Beyond T2 with three-electron density matrices: singlet ScOH, (6e, 8o)

The model geometry, chosen for the singlet, is linear, with these bond lengths in Å: Sc–O 1.78; O–H 0.97. H is the Coulomb Hamiltonian of 6 electrons in the 8 natural orbitals of a ¹A₁ CASSCF/cc-pVDZ solution, with 12 inner orbitals (8 a₁, 2 b₁, 2 b₂) kept full. This finite model is defined by its integrals in double precision, and its lower bounds say nothing about the continuum.

Orbitals (C2v labels; main atomic weights; outer means beyond the valence shells):
1 (a₁): σ(Sc–O); O 2p 47%, O 2s 38%
2 (b₁), 3 (b₂): O 2pπ
4 (b₁), 5 (b₂): partly outer O pπ
6 (a₁): partly outer σ
7 (a₁), 8 (a₂): outer O dδ

The determinant Φ with occupations |22200000⟩ lies at −835.2368 hartree. E is H's lowest singlet eigenvalue, in millihartree (mEh) from there, and −E will be called the correlation energy. How much of the gap that the two-electron conditions leave do the four three-electron conditions close, and which of them matter?

Energy bounds are rounded outwards (lower ones down, upper ones up). The gaps and percentages that follow come from the printed numbers, except the last sentence's shares, which are rounded to add up to 100%.

⟨H⟩ is linear in the one- and two-electron density matrices (the moments), so its minimum under conditions that every state obeys is a lower bound, here certified in interval arithmetic. The minimizing moments are called the optimum. With annihilators a, occupations n = a†a and their total N, ⟨B†B⟩ ≥ 0 for any linear combination B of monomials aa (D), a†a† (Q) or a†a (G). For aaa (T1) or a†aa (T2), the three-electron terms cancel in ⟨B†B + BB†⟩ ≥ 0. The moments are spin-invariant, and obey the sum rules ⟨X(N − 6)⟩ = ⟨XS_z⟩ = 0 for X = 1 or a†a.

Full CI (318 ¹A₁ functions) gives a state Ψ with the leading weights |22200000⟩ 0.964, |21111000⟩ 0.0082, |11210100⟩ 0.0055, |12101100⟩ 0.0055, |20220000⟩ 0.0050, |22002000⟩ 0.0050. Ψ proves E ≤ −108.8247 and is numerically exact, so a lower bound's gap to that is its own slack. With two-electron moments alone:
conditions | E ≥ | gap | gap over −E | seconds
DQG | −115.53 | 6.7053 | 6.2% | 0.2
DQG+T1 | −113.49 | 4.6653 | 4.3% | 0.4
DQG+T1+T2 | −109.130 | 0.3053 | 0.28% | 2.3

T1 and T2 each ask only that a sum of two squares be positive. With three-electron moments as further unknowns, each square can be held positive alone: ⟨B†B⟩ ≥ 0 for B of type aaa (D3) and a†a†a† (Q3), which add up to T1, and a†aa (E3) and a†a†a (F3), which add up to T2. The sum rules, now also with X = a†a†aa, tie the 20 electron triples to the 15 pairs. The unknowns grow from 319 to 4,361, and the new conditions are matrices of these sizes, by spatial symmetry.
operators | a₁ | a₂ | b₁ | b₂
D3, Q3, spin 1/2 | 43 | 41 | 42 | 42
D3, Q3, spin 3/2 | 11 | 17 | 14 | 14
E3, F3, spin 1/2 | 132 | 124 | 128 | 128
E3, F3, spin 3/2 | 54 | 58 | 56 | 56

Each line below adds some of them to DQG+T1+T2. An eigenvalue is the least value of a condition's mean square over B with coefficients of norm 1, and the last column has those below −10⁻⁵ of the conditions left out, at the optimum found. That optimum is uncertified. Its three-electron moments do not enter ⟨H⟩ and need not be unique, so one violated inequality can sometimes be mended at no cost, even where the whole condition cannot.
added | E ≥ | gap over −E | share of the DQG+T1+T2 gap closed | seconds | eigenvalues
D3 and Q3 | −109.130 | 0.28% | 0% | 58 | E3 −0.0021, F3 −0.0023
E3 | −108.8465 | 0.020% | 93% | 70 | Q3 −0.00003, F3 −0.00009
F3 | −108.8927 | 0.062% | 78% | 70 | D3 −0.00039, E3 −0.00061
E3 and F3 | −108.8331 | 0.0077% | 97% | 80 | –
all four | −108.8323 | 0.0070% | 98% | 84 | –

With D3 and Q3, the optimum violates F3, for example on orbitals 2, 3 [O 2pπ] and 7 [outer O dδ]. Take B₁ = n₂↑a†₇↑, B₂ = a†₂↑a†₂↓a₇↓ and B₃ = a†₃↑a†₃↓a₇↓.
rounded mean of | Ψ | optimum
B₁†B₁ = n₂↑(1−n₇↑) = n₂↑ − n₂↑n₇↑ | 0.98567 | 0.98552
B₂†B₂ = (1−n₂↑)(1−n₂↓)n₇↓ | 0.00029 | 0.00023
B₃†B₃ = (1−n₃↑)(1−n₃↓)n₇↓ | 0.00029 | 0.00023
B₁†B₂ = −a†₂↑a₇↑a₂↑a†₂↑a†₂↓a₇↓ = −a†₂↑a†₂↓a₇↓a₇↑ | 0.01637 | 0.01640
B₁†B₃ = −n₂↑a†₃↑a†₃↓a₇↓a₇↑ | 0.01619 | 0.01622
B₂†B₃ = n₇↓a†₃↑a†₃↓a₂↓a₂↑ | 0.00026 | 0.00012
For B = B₁ − 22B₂ − 22B₃, the last column gives ⟨B†B⟩ = 0.98552 + 484×0.00023 + 484×0.00023 − 44×0.01640 − 44×0.01622 + 968×0.00012 = −0.11096, against 0.08543 in Ψ. T2 lets this pass, because the optimum's ⟨BB†⟩ is about 949, which makes up for it. Imposing this 3×3 block alone gains next to nothing.

With F3, the optimum violates E3, for example on orbitals 4, 5 [partly outer O pπ], 6 [partly outer σ] and 7, 8 [outer O dδ]. Take B₁ = a†₇↓a₈↑a₅↑ and B₂ = a†₆↓a₇↑a₄↑.
rounded mean of | Ψ | optimum
B₁†B₁ = n₅↑(1−n₇↓)n₈↑ = n₅↑n₈↑ − n₅↑n₇↓n₈↑ | 0.00002 | 0.00002
B₂†B₂ = n₄↑(1−n₆↓)n₇↑ | 0.00002 | −0.00001
B₁†B₂ = a†₅↑a†₈↑a₇↓a†₆↓a₇↑a₄↑ = a†₅↑a†₆↓a†₈↑a₇↓a₇↑a₄↑ | 0.00000 | −0.00010
The last column's −0.00001 for B₂ is already impossible, and the cross term makes it worse. For B = B₁ + B₂, ⟨B†B⟩ = 0.00002 − 0.00001 − 2×0.00010 = −0.00019, against 0.00004 in Ψ. T2 lets this pass, because the optimum's ⟨BB†⟩ is about 0.0080, which makes up for it. Imposing this 2×2 block alone gains next to nothing.

The optima can be compared with Ψ. In this selection, n with no arrow counts both spins, and S is an orbital's spin.
rounded mean of | Ψ | all four | DQG+T1+T2 | DQG
n₁ | 1.981 | 1.981 | 1.981 | 1.979
n₂, n₃ | 1.972 | 1.972 | 1.972 | 1.970
n₄, n₅ | 0.026 | 0.026 | 0.026 | 0.027
n₆ | 0.018 | 0.018 | 0.018 | 0.019
n₇, n₈ | 0.003 | 0.003 | 0.003 | 0.003
a†₄↑a†₄↓a₂↓a₂↑ | −0.071 | −0.071 | −0.072 | −0.076
a†₆↑a†₆↓a₁↓a₁↑ | −0.054 | −0.054 | −0.055 | −0.061
a†₇↑a†₇↓a₂↓a₂↑ | −0.016 | −0.016 | −0.016 | −0.020
S₂·S₄ | −0.009 | −0.009 | −0.009 | −0.009
S₁·S₆ | −0.007 | −0.007 | −0.007 | −0.006

So −108.8323 ≤ E ≤ −108.8247. The three-electron conditions divide the gap by about 0.3053/0.0076 = 40, for 37 times the run time. What is left is the sum of the certificate's squares in Ψ. In the one found, before rounding, E3 holds 75%, F3 holds 17% and D3 holds 8%.